Casimir bounds for Cu₅Cr₂Ni as an 8-site fragment of the triangular lattice

Sites 1, 3, 4, 5, 6 are Cu²⁺ (s = 1/2); sites 2, 8 are Cr³⁺ (s = 3/2); site 7 is Ni²⁺ (s = 1). H = Σ J Sᵢ·Sⱼ over 9 bonds (model values, cm⁻¹):
J = 20 on 3–4, 4–5, 4–6, 5–6, 6–7
J = −10 on 1–2, 2–3, 6–8
J = 8 on 7–8
Bound E₀, the lowest of its 1536 energies, by splitting H into solvable pieces.

Bounds are rounded outwards (lower ones down, upper ones up). Gaps, the slack and its shares come from the printed numbers.

If H is a sum of pieces, E₀ is at least the sum of their lowest eigenvalues. S(A) sums the spins on the sites A, so S(A)² = Σ s(s+1) + 2Σ Sᵢ·Sⱼ. Two such spins of sizes a and b, coupled to c (written a ⊗ b → c), have S(A)·S(B) = [c(c+1) − a(a+1) − b(b+1)]/2.

Minimizing each bond, E₀ ≥ −3×10×(1/2)×(3/2) − 4×20×(1/2)×(1/2 + 1) − 20×(1/2)×(1 + 1) − 8×1×(3/2 + 1) = −122.5. That would need S₄·S(3,5,6) = −3×0.75 = −2.25, below its minimum −1.25.

A star is a site with some of its neighbours. A linear program shares the couplings among stars:
  20 S₄·S(3,5,6) ≥ −20×(1/2)×(3/2 + 1) = −25
  20 S₆·S(5,7) ≥ −20×(1/2)×(3/2 + 1) = −25
  −10 S₁·S₂ ≥ −10×(1/2)×(3/2) = −7.5
  −10 S₂·S₃ ≥ −10×(3/2)×(1/2) = −7.5
  −10 S₆·S₈ ≥ −10×(1/2)×(3/2) = −7.5
  8 S₇·S₈ ≥ −8×1×(3/2 + 1) = −20
So E₀ ≥ −25 − 25 − 7.5 − 7.5 − 7.5 − 20 = −92.5. No weights do better: ⟨Sᵢ·Sⱼ⟩ = 0.75 on 1–2, 2–3, 6–8; −0.75 on 3–4, 5–6; −0.25 on 4–5, 4–6; −0.5 on 6–7; −2.5 on 7–8 obeys all such inequalities at this energy. But it makes S(4,5,6)² = 2.25 + 2×(−2×0.25 − 0.75) = −0.25, below its minimum 0.75.

Adding triangles:
  10 S(4,5,6)² ≥ 10×(1/2)×(3/2) = 7.5
  8 S₇·S(6,8) ≥ −8×1×(2 + 1) = −24
  −10 S₁·S₂ ≥ −10×(1/2)×(3/2) = −7.5
  −10 S₂·S₃ ≥ −10×(3/2)×(1/2) = −7.5
  20 S₃·S₄ ≥ −20×(1/2)×(1/2 + 1) = −15
  12 S₆·S₇ ≥ −12×(1/2)×(1 + 1) = −12
  −10 S₆·S₈ ≥ −10×(1/2)×(3/2) = −7.5
Pairs in several pieces get their full J: 12 + 8 = 20 on 6–7. Subtract the squares' s(s+1) terms, 30×0.75 = 22.5. So E₀ ≥ 7.5 − 24 − 7.5 − 7.5 − 15 − 12 − 7.5 − 22.5 = −88.5.

S(A)², S(B)² and S(A)·S(B) commute, so mixed pieces are solvable too, bonded or not:
  20 S₄·S(3,5,6) + (10/3) S(3,5,6)² is least at 1/2 ⊗ 3/2 → 1: 20×(−5/4) + (10/3)×(15/4) = −25/2
  −(20/3) S₃·S(5,6) + (5/3) S(5,6)² is least at 1/2 ⊗ 1 → 3/2: −(20/3)×(1/2) + (5/3)×2 = 0
  10 S₆·S(5,7) ≥ −10×(1/2)×(3/2 + 1) = −25/2
  8 S₇·S(6,8) − 5 S(6,8)² is least at 1 ⊗ 2 → 1: 8×(−3) − 5×6 = −54
  −10 S₁·S₂ ≥ −10×(1/2)×(3/2) = −15/2
  −10 S₂·S₃ ≥ −10×(3/2)×(1/2) = −15/2
  2 S₆·S₇ ≥ −2×(1/2)×(1 + 1) = −2
Pairs in several pieces get their full J: 20/3 − 20/3 = 0 on 3–5, 3–6; 10 + 20/3 + 10/3 = 20 on 5–6; 10 + 8 + 2 = 20 on 6–7. Subtract the squares' s(s+1) terms, (25/3)×(3/4) − 5×(15/4) = −25/2. So E₀ ≥ −25/2 − 25/2 − 54 − 15/2 − 15/2 − 2 + 25/2 = −167/2.

Any state's mean energy bounds E₀ from above. A collinear state with 4, 7 down frustrates 5–6 and gives −12 − 10 − 3×7.5 − 3×5 + 5 = −54.5. In a coupled state Sᵢ acts as gᵢS(A) (projection theorem), with g = 1 at first. Joining A to B adds the energy K times the product S(A)·S(B), where K = Σ J gᵢgⱼ over the bonds between them:
  Align S(1,2) to 2: g = 1/4 for s = 1/2 and 3/4 for s = 3/2, inner bonds −10×0.75 = −7.5.
  Align S(3,5) to 1: g = 1/2.
  Align S(6,8) to 2: g = 1/4 for s = 1/2 and 3/4 for s = 3/2, inner bonds −10×0.75 = −7.5.
  S(3,5) with S₄, 1 ⊗ 1/2 → 1/2: product (0.75 − 2 − 0.75)/2 = −1, K = 2×20×(1/2) = 20, energy −20; g scales by (2 − 1)/0.75 = 4/3 and −1/3.
  S(6,8) with S₇, 2 ⊗ 1 → 1: product (2 − 6 − 2)/2 = −3, K = 20×(1/4) + 8×(3/4) = 11, energy −33; g scales by (6 − 3)/2 = 3/2 and −1/2.
  S(1,2) with S(3,4,5), 2 ⊗ 1/2 → 5/2: product (8.75 − 6 − 0.75)/2 = 1, K = −10×(2/3)×(3/4) = −5, energy −5; g scales by (6 + 1)/8.75 = 4/5 and 1/5.
  S(1…5) with S(6,7,8), 5/2 ⊗ 1 → 3/2: product (3.75 − 8.75 − 2)/2 = −3.5, K = 20×(−1/15)×(3/8) + 20×(2/15)×(3/8) = 0.5, energy −1.75.
So E₀ ≤ −2×7.5 − 20 − 33 − 5 − 1.75 = −74.75, with S = 3/2.

method | certified E₀ | relative gap to −77.134
9 bonds | ≥ −122.500 | 59%
+ 20 stars | ≥ −92.500 | 20%
+ 2 triangles | ≥ −88.500 | 15%
7 pieces as above | ≥ −83.500 | 8.3%
best mixed pieces found (0.5 s) | ≥ −83.001 | 7.6%
SDP, ⟨O†O⟩ ≥ 0 for O linear in the spins (28 moments, <0.1 s) | ≥ −134.216 | 74%
SDP, O quadratic (304 moments, 0.1 s) | ≥ −77.642 | 0.66%
collinear | ≤ −54.500 | 29%
coupled | ≤ −74.750 | 3.1%
diagonalization (blocks ≤ 75, <0.1 s) | −77.135 to −77.134 | 0

Uncertified ⟨Sᵢ·Sⱼ⟩ in the ground state (coupled state in brackets): 0.75 (0.75) on 1–2, 0.59 (0.50) on 2–3, −0.54 (−0.50) on 3–4, −0.30 (−0.50) on 4–5, −0.01 (0.09) on 4–6, −0.30 (−0.18) on 5–6, −0.80 (−0.75) on 6–7, 0.72 (0.75) on 6–8, −2.17 (−2.25) on 7–8. The last split's slack, −77.134 + 83.5 = 6.366, divides among its pieces by how far their means in that state (from unrounded correlations) exceed their minima:
piece | mean | minimum | share
20 S₄·S(3,5,6) + (10/3) S(3,5,6)² | −10.6 | −12.5 | 30%
−10 S₂·S₃ | −5.92 | −7.5 | 25%
10 S₆·S(5,7) | −11.04 | −12.5 | 23%
8 S₇·S(6,8) − 5 S(6,8)² | −53.41 | −54 | 9%
−(20/3) S₃·S(5,6) + (5/3) S(5,6)² | 0.41 | 0 | 6%
2 S₆·S₇ | −1.60 | −2 | 6%
−10 S₁·S₂ | −7.471 | −7.5 | <0.5%
Rounding makes the shares total 99%.

Diagonalization finds S = 5/2 for the ground state, not the coupled state's 3/2. It puts other total spins, led by 3/2, above −77.107, so at least 0.027 cm⁻¹ higher.